Is there a bond in the 7iδ state of FH⁹⁺?

An electron in ℝ³ has H = −½Δ − 9/r_A − 1/r_B in atomic units, with A and B fixed R apart. In ξ = (r_A+r_B)/R and η = (r_B−r_A)/R, the level that becomes 7i in the united atom, 7iδ, has axial angular momentum m = 2, no node in ξ and 4 nodes in η. With its energy E(R), does W = E + 9/R have a well, or dip under its limit at infinite R?

Bounds are rounded outwards (lower ones down, upper ones up), with distances after "good to" rounded up. The percentage and the limit on t come from the printed numbers, and are rounded down.

3dδ, 4fδ, 5gδ, 6hδ and 7iδ never cross, so at large R they end at −9/2 (n = 3 on A), −81/32 (n = 4 on A), −81/50 (n = 5 on A), −9/8 (n = 6 on A) and −81/98 (n = 7 on A), 7iδ with parabolic numbers n₁ = 0, n₂ = 4. There W ≈ −81/98 + 8/R − 14/(3R²) − 392/(27R³) (uncertified), which repels at long range through the charges 1 and 8 of the fragments.

With E = −2p²/R², 2r_Ar_B(H−E) is the sum of X = −∂(ξ²−1)∂ + 4/(ξ²−1) + p²(ξ²−1) − 10Rξ on ξ > 1 and Y = −∂(1−η²)∂ + 4/(1−η²) + p²(1−η²) − 8Rη on |η| < 1. X's lowest eigenvalue α and Y's fifth β grow with p and cancel at the level, so 7iδ lies above a trial energy exactly when α + β > 0 there. On Laguerre and Legendre series, X and Y are diagonal plus a sum of squares. Dropping the squares beyond a cut gives exact floors under α and β, and zeroing the coefficients beyond it gives ceilings. At R = 12.8, cuts at N Laguerre and L Legendre terms give:
N | L | W ≥ | W ≤ | above −81/98?
2 | 6 | −3.129 | 0.073 | undecided
2 | 8 | −1.760 | −0.053 | undecided
2 | 10 | −0.713 | −0.149 | yes
2 | 12 | −0.324 | −0.211 | yes
3 | 14 | −0.252 | −0.232 | yes
3 | 16 | −0.237 | −0.235 | yes

By the virial theorem the product RE falls as R grows, with slope −⟨−½Δ⟩. So a floor under E at R keeps W ≥ −81/98 inwards as far as (RE + 9)/(−81/98). From R = 60:
E(60) ≥ −0.845, so RW ≥ 60×(−0.845) + 9 = −41.7, good to 50.5.
E(50.5) ≥ −0.849, so RW ≥ 50.5×(−0.849) + 9 = −33.8745, good to 41.
E(41) ≥ −0.854, so RW ≥ 41×(−0.854) + 9 = −26.014, good to 31.5.
E(31.5) ≥ −0.864, so RW ≥ 31.5×(−0.864) + 9 = −18.216, good to 22.1.
E(22.1) ≥ −0.883, so RW ≥ 22.1×(−0.883) + 9 = −10.5143, good to 12.8.
E(12.8) ≥ −0.939, so RW ≥ 12.8×(−0.939) + 9 = −3.0192, good to 3.7.
E(3.7) ≥ −1.05, so RW ≥ 3.7×(−1.05) + 9 = 5.115, which isn't negative.
These 7 steps (60 ms) prove W ≥ −81/98 for all R ≤ 60. They exclude neither a well above −81/98 nor one beyond 60. The 8/R alone would allow steps of 8/(81/98) ≈ 9.68; the first is 9.5, and the shortest but the last 9.1.

At R = 12.8, E ≤ −0.9383 lies at least 0.111 under −81/98, which is at least 15.7% of the repulsion 9/12.8. Multiplying both charges by t and dividing R by t multiplies E by t² and the repulsion by t³, so 7iδ would dip under its limit for t < 0.157.